Whole electrons as constraints: the hydroxymethyl anion (H₂COH⁻) as the C–O bond stretches, (6e, 6o)

The model geometry is Cs, with these bond lengths in Å: C–O 1.48; C–H1, C–H2 1.13; O–H3 0.97. Angles: H1–C–O 106°, H3–O–C 110°. Dihedral: H1–C–O–H3 53°. From there C–O is set to r = 1.48, 3, 3.7 and 4.7 Å, the pieces moving rigidly. At each point H is the Coulomb Hamiltonian of 6 electrons in the 6 active orbitals of a ¹A′ CASSCF/cc-pVDZ solution, with 6 inner orbitals (5 a′, 1 a″) kept full. This finite model is defined by its integrals in double precision, and its lower bounds say nothing about the continuum.

The active orbitals are rotated to diagonalize their Löwdin population on one side of the bond, A (C, H1 and H2), assigned to A if that exceeds ½, and made natural within each side. At 4.7 Å, A has orbitals 1, 2, 3, 4 and 5 of these (Cs labels):
1 (a′): σ(C–H); H1/H2 1s 48%, C 2p 42%
2 (a″): σ(C–H); H1/H2 1s 53%, C 2p 47%
3 (a′): C 2p
4 (a′): σ*(C–H); H1/H2 1s 48%, C 2p 28%
5 (a″): σ*(C–H); C 2p 47%, H1/H2 1s 44%
6 (a′): O 2p

E(r) is H's lowest singlet eigenvalue, in millihartree (mEh) from −114.398 hartree, and the stretching energy is E(4.7 Å) − E(1.48 Å). Do the density-matrix lower bounds share out fractions of an electron, and what does it buy to forbid that?

Energy bounds are rounded outwards (lower ones down, upper ones up). The gaps and percentages that follow come from the printed numbers.

⟨H⟩ is linear in the one- and two-electron density matrices (the moments), so its minimum under conditions that every state obeys is a lower bound, here certified in interval arithmetic. The minimizing moments are called the optimum. With annihilators a, occupations n = a†a and their total N, ⟨B†B⟩ ≥ 0 for any linear combination B of monomials aa (D), a†a† (Q) or a†a (G). For aaa (T1) or a†aa (T2), the three-electron terms cancel in ⟨B†B + BB†⟩ ≥ 0. The moments are spin-invariant, and obey the sum rules ⟨X(N − 6)⟩ = ⟨XS_z⟩ = 0 for X = 1 or a†a.

A count K, meaning a sum of occupations with integer coefficients, has integer eigenvalues, so ⟨(K − j)(K − j − 1)⟩ ≥ 0 for every whole j. This cut is linear in the moments. It says that if ⟨K⟩ has the fractional part f, then K's variance is at least f(1 − f), where G only asks for 0.

Full CI gives a numerically exact trial state Ψ, and a stretching energy of 113.357 mEh. Each lower bound below is followed by its gap to the trial energy, as a share of that. N_A counts the active electrons on A, and is listed by its mean and variance (rounded and uncertified).
r | E ≤ | N_A in Ψ | E ≥ by DQG | its N_A | E ≥ by DQG+T1+T2 | its N_A
1.48 Å | 0.216 | 4.728, 0.370 | −3.00 (2.8%) | 4.728, 0.368 | 0.152 (0.056%) | 4.728, 0.369
3 Å | 101.252 | 4.824, 0.151 | 96.96 (3.8%) | 4.824, 0.150 | 101.135 (0.10%) | 4.824, 0.151
3.7 Å | 112.241 | 4.977, 0.024 | 108.01 (3.7%) | 4.975, 0.025 | 112.171 (0.062%) | 4.976, 0.024
4.7 Å | 113.573 | 4.999, 0.001 | 109.56 (3.5%) | 4.999, 0.001 | 113.531 (0.037%) | 4.999, 0.001
At 4.7 Å neither optimum clearly breaks the cut for N_A, but other counts can still be too sharp.

At 4.7 Å, Ψ has the leading weights |221001⟩ 0.975, |111111⟩ 0.0094, |201021⟩ 0.0051, |021201⟩ 0.0048 (digits are occupations), and the mean occupations 1.98, 1.98, 1.00, 0.02, 0.02, 1.00. The DQG optimum has 1.97, 1.97, 1.00, 0.03, 0.03, 1.00. A search over coefficients 0 and ±1 now adds, at first one at a time, cuts that are violated by over 0.001 (n with no arrow counts both spins). Each line describes the optimum under the cuts above it, only the first few are shown, and a sum marked ≈ was taken before rounding. From DQG, each line's cut is the best of up to six tried.

From DQG, where E ≥ 109.56:
K = n₁ + n₂↑ + n₄ − n₃ has the mean 1.9878 and the variance 0.0084, below 0.9878×0.0122 = 0.0121 (in Ψ, 1.9906 and 0.0152). Imposing ⟨(K − 1)(K − 2)⟩ ≥ 0 gives E ≥ 109.59, with 0.7% of the gap closed.
K = n₂↑ + n₄↑ + n₅↑ − n₃↑ − n₆↑ has the mean 0.0134 and the variance 0.0106, below 0.0134×0.9866 = 0.0132 (in Ψ, 0.0112 and 0.0163). Imposing ⟨K(K − 1)⟩ ≥ 0 gives E ≥ 109.65, with 2.2% of the gap closed so far.

At 3 Å, the orbitals are 1 [σ(C–H), a′], 2 [σ(C–H), a″], 3 [C 2p, a′], 4 [σ*(C–H), a′], 5 [σ*(C–H), a″] and 6 [O 2p, a′], with the first 5 on A. Ψ has the leading weights |221001⟩ 0.798, |220002⟩ 0.173, |111111⟩ 0.0077, |201021⟩ 0.0042, and the mean occupations 1.98, 1.97, 0.82, 0.02, 0.02, 1.18. The DQG optimum has 1.97, 1.97, 0.82, 0.03, 0.03, 1.18.

From DQG, where E ≥ 96.96:
K = n₁↑ + n₃↑ + n₆↑ has the mean 1.9865 and the variance 0.0121, below 0.9865×0.0135 = 0.0133 (in Ψ, 1.9887 and 0.0117). Imposing ⟨(K − 1)(K − 2)⟩ ≥ 0 gives E ≥ 96.99, with 0.7% of the gap closed.
K = n₁↑ + n₂↑ + n₄↑ has the mean 1.9859 and the variance 0.0121, below 0.9859×0.0141 = 0.0139 (in Ψ, 1.9880 and 0.0125). Imposing ⟨(K − 1)(K − 2)⟩ ≥ 0 gives E ≥ 97.05, with 2.1% of the gap closed so far.

The lower bounds after up to 12 such cuts each, with the share of each gap that the cut for N_A alone closes, and that all of them close (– if the search found none violated by over 0.001 at the start, or there was no gap):
r | DQG and cuts | N_A alone | all cuts | DQG+T1+T2 and cuts | N_A alone | all cuts
1.48 Å | −2.94 (2.8%) | – | 1.9% | 0.152 (0.056%) | – | –
3 Å | 97.06 (3.7%) | – | 2.3% | 101.135 (0.10%) | – | –
3.7 Å | 108.18 (3.6%) | – | 4.0% | 112.171 (0.062%) | – | –
4.7 Å | 109.66 (3.5%) | – | 2.5% | 113.531 (0.037%) | – | –

At 4.7 Å, DQG with cuts (3.2 s, the whole search included) is still looser than DQG+T1+T2 without (0.8 s). In this orbital space the stretching energy is at least 109.56 − 0.216 = 109.344 mEh by DQG, and at least 113.531 − 0.216 = 113.315 by DQG+T1+T2.